Weighted cluster bounds for the Hubbard model on the chain at n = 7/8

Spin-½ electrons move on an infinite one-dimensional lattice. The bonds are j–(j+1). Each site has two bonds.

  H = −Σ_bonds t T_ij + Σ_sites U d_i,

with T_ij = Σ_σ (c†_iσ c_jσ + h.c.), n_i = n_i↑ + n_i↓ and d_i = n_i↑ n_i↓. Here t = 1 and U = 8. There are n = 7/8 electrons per site, and e is the ground-state energy per site. How well do clusters of 2 to 8 sites, and stars, bound e from below?

Bounds are rounded outwards (lower ones down, upper ones up), and levels are rounded down unless marked “about”. Unless stated otherwise, gaps and percentages come from the printed numbers.

Single bonds. Sharing each site's terms equally among its bonds writes H as a sum of two-site operators h.
  1 per cell: h = −T_12 + 4(d_1 + d_2). Its covalent and even ionic singlets form [[0, −2], [−2, 4]]. With N = 0 to 4 electrons the lowest levels are 0, −1, 2 − 2√2 ≥ −0.8285, 3 and 8.
A bond holds N = 7/4 on average, and the cheapest mixture has N = 1 and 2, with weights 1/4 and 3/4, so e ≥ 1/4 × (−1) + 3/4 × (−0.8285) ≥ −0.8714.

Stars. Give each site its own terms, with μ = 2, and half of each of its bonds. Its neighbours then enter through a single orbital 2, with hopping ½√(Σt²).
  Σt² = 2 × 1², so h = −√0.5 T_12 + 8 d_1 − 2 n_1, with lowest levels 0, −1 − 0.5√6 ≥ −2.2248, −2.5457, 1 − 0.5√38 ≥ −2.0823 and 4 for N = 0 to 4.
So e ≥ −2.5457 + 2 × 0.875 = −0.7957.

Upper bounds come from trial states. Uncorrelated sites, filled at random so as to minimize just the on-site terms, have energy 0. A Hartree–Fock state in a tripled cell (local spins up to 0.41, hardly any net spin) gives e ≤ −0.3308. Matrix-product states of bond dimension 16, 40 and 100 give e ≤ −0.5189, −0.5224 and −0.5229. A gap is the distance from a lower bound to −0.5229, relative to the energy 0.5229 gained over the uncorrelated sites.

Anderson's clusters. Averaging a ground state over the lattice's symmetries keeps its energy and gives equivalent terms equal means. So if a cluster operator h has the same total coefficient, for each type of term, as one cell of H − μ Σ n_i, then e − 0.875μ = ⟨h⟩, which is at least the lowest level λ of h over all sectors of particle number and Sᶻ. Each bound has its own best μ, and a cluster's means refer to a mixture of the lowest states of h with the right density. The table gives the lower bound on e when each total is shared equally, and when the shares are optimized.
row | sites | bonds | largest sector | equal weights | optimized | gap | seconds
(a) | 0 1 2 | 2 | 9 | −0.6660 | −0.6458 | 24% | <0.1
(b) | 0 1 2 3 | 3 | 36 | −0.6331 | −0.5938 | 14% | <0.1
(c) | 0 1 2 3 4 | 4 | 100 | −0.6152 | −0.5731 | 9.6% | 0.1
(d) | 0 1 2 3 4 5 | 5 | 400 | −0.5978 | −0.5581 | 6.7% | 0.3
(e) | 0 1 2 3 4 5 6 | 6 | 1225 | −0.5962 | −0.5531 | 5.8% | 1
(f) | 0 1 2 3 4 5 6 7 | 7 | 4900 | −0.5833 | −0.5466 | 4.5% | 9
Optimized, (c) with 5 sites beats every equal-weight row.

Number the sites as listed, from 1. Row (a) has bonds 12 23. Its optimized weights, at μ = 1.36, round to
  h = −(T_12 + T_23)/2 + 3.93(d_1 + d_3)/2 + 4.07 d_2 − 0.66(n_1 + n_3)/2 − 0.7 n_2.
With 0, 1, 2, … electrons the lowest levels are about 0.00, −1.25, −1.836, −1.835, −0.38, 1.66, 5.28. The proved minimum gives e ≥ −1.8362 + 1.36 × 0.875 = −0.6462. A separate certificate, not shown, has less rounded coefficients, and its own minimum over all particle numbers gives −0.6458.

Row (c) has bonds 12 23 34 45. Its optimized weights, at μ = 1.48, round to
  h = −0.31(T_12 + T_45)/2 − 0.69(T_23 + T_34)/2 + 1.22(d_1 + d_5)/2 + 4.03(d_2 + d_4)/2 + 2.75 d_3 − 0.26(n_1 + n_5)/2 − 0.73(n_2 + n_4)/2 − 0.49 n_3.
The levels are about 0.00, −0.93, −1.50, −1.74, −1.868, −1.868, −1.39, −0.84, 0.63, 2.51, 5.04. The proved minimum gives e ≥ −1.8683 + 1.48 × 0.875 = −0.5733. A separate certificate with less rounded coefficients gives −0.5731.

Row (d) has bonds 12 23 34 45 56. Its optimized weights, at μ = 1.47, round to
  h = −0.2(T_12 + T_56)/2 − 0.49(T_23 + T_45)/2 − 0.31 T_34 + 0.75(d_1 + d_6)/2 + 2.8(d_2 + d_5)/2 + 4.45(d_3 + d_4)/2 − 0.15(n_1 + n_6)/2 − 0.53(n_2 + n_5)/2 − 0.79(n_3 + n_4)/2.
The levels are about 0.00, −0.82, −1.36, −1.64, −1.79, −1.844, −1.844, −1.53, −1.21, −0.10, 1.07, 2.86, 5.06. The proved minimum gives e ≥ −1.8445 + 1.47 × 0.875 ≥ −0.5583. A separate certificate with less rounded coefficients gives −0.5581.

Row (e) has bonds 12 23 34 45 56 67. In its certificate, at μ = 1.54, h is the sum over rows of the coefficient times the average of the operators.
operators | equal share | mean at equal shares (uncertified) | optimized coefficient, rounded
T_ij, total −1:
  T_12, T_67 | 1/3 | 0.95 | −0.12
  T_23, T_56 | 1/3 | 0.74 | −0.35
  T_34, T_45 | 1/3 | 0.92 | −0.53
d_i, total 8:
  d_1, d_7 | 2/7 | 0.03 | 0.41
  d_2, d_6 | 2/7 | 0.04 | 1.89
  d_3, d_5 | 2/7 | 0.03 | 3.56
  d_4 | 1/7 | 0.04 | 2.14
n_i, total −1.54:
  n_1, n_7 | 2/7 | 0.93 | −0.11
  n_2, n_6 | 2/7 | 0.90 | −0.38
  n_3, n_5 | 2/7 | 0.81 | −0.66
  n_4 | 1/7 | 0.83 | −0.39
The levels are about 0.00, −0.76, −1.29, −1.59, −1.77, −1.852, −1.901, −1.901, −1.75, −1.57, −0.83, −0.02, 1.29, 2.91, 4.92. The proved minimum gives e ≥ −1.9011 + 1.54 × 0.875 = −0.5536. A separate certificate with less rounded coefficients gives −0.5531. Equal weights let ⟨T_12⟩ exceed ⟨T_23⟩ by 0.21, and the optimum brings both to about 0.81.

Reweighting (e) gains 0.0431, or 59% of its gap at equal weights. By the unrounded bounds of separate runs, reweighting only n_i gives 20% of that gain, only T_ij gives 10% and only d_i gives 8%. Reweighting all but n_i gives 26%, all but T_ij gives 38% and all but d_i gives 27%.

The gap 0.0302 of (e) splits among the terms of H by the difference of their uncertified means:
term | coefficient per site | mean in the bound | in the best trial state | part of the gap
T_ij | −1 | 0.80961 | 0.76787 | 0.042
d_i | 8 | 0.03207 | 0.03061 | −0.012

Result: −0.5466 ≤ e ≤ −0.5229, a gap of 4.5%. The lower bound comes from row (f), by a separate certificate that is not shown. The best mean-field energy found, −0.3308, is too high by 0.1921 to 0.2158.